An exciton in one subband of a thick well in a magnetic field

The attraction v is the mean of 1/√(r² + z²) over a Gaussian separation z with standard deviation w = 0.1. In excitonic units the relative motion in the continuum plane has H = −½∇² + V, with V = −v + 0.125r² for equal masses and zero pseudomomentum in a field B = 1. Enclose E, the third level with angular momentum m = 1.

Bounds are rounded outwards (lower ones down, upper ones up), and coefficients so as to lower each tangent and raise the parabola. Gaps and percentages come from the printed numbers.

On radial functions, with measure r dr, H = −½(d²/dr² + (1/r)d/dr) + 0.5/r² + V. Near 0, v ≈ 7.979 ln(0.2119/r), and far out v ≈ 1/r − 0.005/r³. Since V ≥ −1/r, the Coulomb level with two nodes, n = 7/2, gives E ≥ −1²/(2·3.5²) = −2/49. V is convex in 1/r, so it lies above its tangent at r = 2.5, 2.343 − 4.904/r. Hence E ≥ 2.343 − 4.904²/(2·3.5²) ≥ 1.361. V is concave in r², so it lies below the parabola −0.454 + 0.1389r² that touches at r = 3.3. Its frequency is ω = √0.2778, so E ≤ −0.454 + 6ω ≤ 2.709.

Some values, each from the unrounded v:
r | r·v | V | tangent | parabola
0.09 | 0.765 | −8.50 | −52.1 | −0.453
0.3 | 0.954 | −3.17 | −14.0 | −0.441
0.8 | 0.992 | −1.16 | −3.79 | −0.365
2 | 0.999 | 6.22e-4 | −0.109 | 0.102
3 | 0.999 | 0.792 | 0.708 | 0.796
5 | 1.00 | 2.93 | 1.36 | 3.02
8 | 1.00 | 7.88 | 1.73 | 8.44
20 | 1.00 | 50.0 | 2.10 | 55.1

Temple's E ≥ ⟨H⟩ − variance/(ρ − ⟨H⟩) needs a floor ρ under all but three levels of m = 1. The tangent at r = 2.9, with n = 9/2, gives 3.153 − 7.096²/(2·4.5²) ≥ 1.909, which is below E. Counting nodes in a staircase below V gives ρ = 3.47.

Lehmann's and Ritz's bounds from r (1 + αr)exp(−αr), with a geometric sequence of α chosen afresh in each row. The moments (uncertified) are Ritz's, and the variance is that of the mixture with the highest Temple bound. Gaps are relative to the last ⟨v⟩.
functions | first α | ratio | ⟨r⟩ | ⟨v⟩ | variance | lower | upper | gap/⟨v⟩ | seconds, given the α
3 | 1.4 | 1.2 | 2.79 | 0.816 | 0.58 | 1.4 | 3.0 | 3.0 | 0.01
4 | 1 | 1.2 | 3.13 | 0.658 | 0.80 | 1.6 | 2.8 | 2.3 | 0.01
5 | 1 | 1.3 | 3.06 | 0.569 | 0.44 | 2.10 | 2.61 | 0.96 | 0.02
7 | 1 | 1.2 | 3.10 | 0.527 | 0.10 | 2.428 | 2.513 | 0.16 | 0.02
10 | 1 | 1.2 | 3.01 | 0.533 | 0.021 | 2.474 | 2.490 | 0.030 | 0.03
14 | 0.7 | 1.2 | 3.02 | 0.530 | 0.0028 | 2.4853 | 2.4874 | 0.0040 | 0.04
19 | 0.6 | 1.2 | 3.02 | 0.529 | 3.5e-4 | 2.48683 | 2.48714 | 5.9e-4 | 0.05

So 2.48683 ≤ E ≤ 2.48714. Half of the variance comes from r < 5.2 with three functions, and from r < 5.2 with 19. Relative to ⟨v⟩, the earlier lower bounds fall short of the best upper one by 478% (Coulomb) and 213% (tangent).

Varying w:
w | tangent | parabola | lower | upper
0.035 | 1.36 | 2.71 | 2.4802 | 2.4822
0.07 | 1.36 | 2.71 | 2.4826 | 2.4846
0.1 | 1.361 | 2.709 | 2.48683 | 2.48714
0.14 | 1.361 | 2.71 | 2.4895 | 2.4917
0.28 | 1.362 | 2.711 | 2.5068 | 2.5092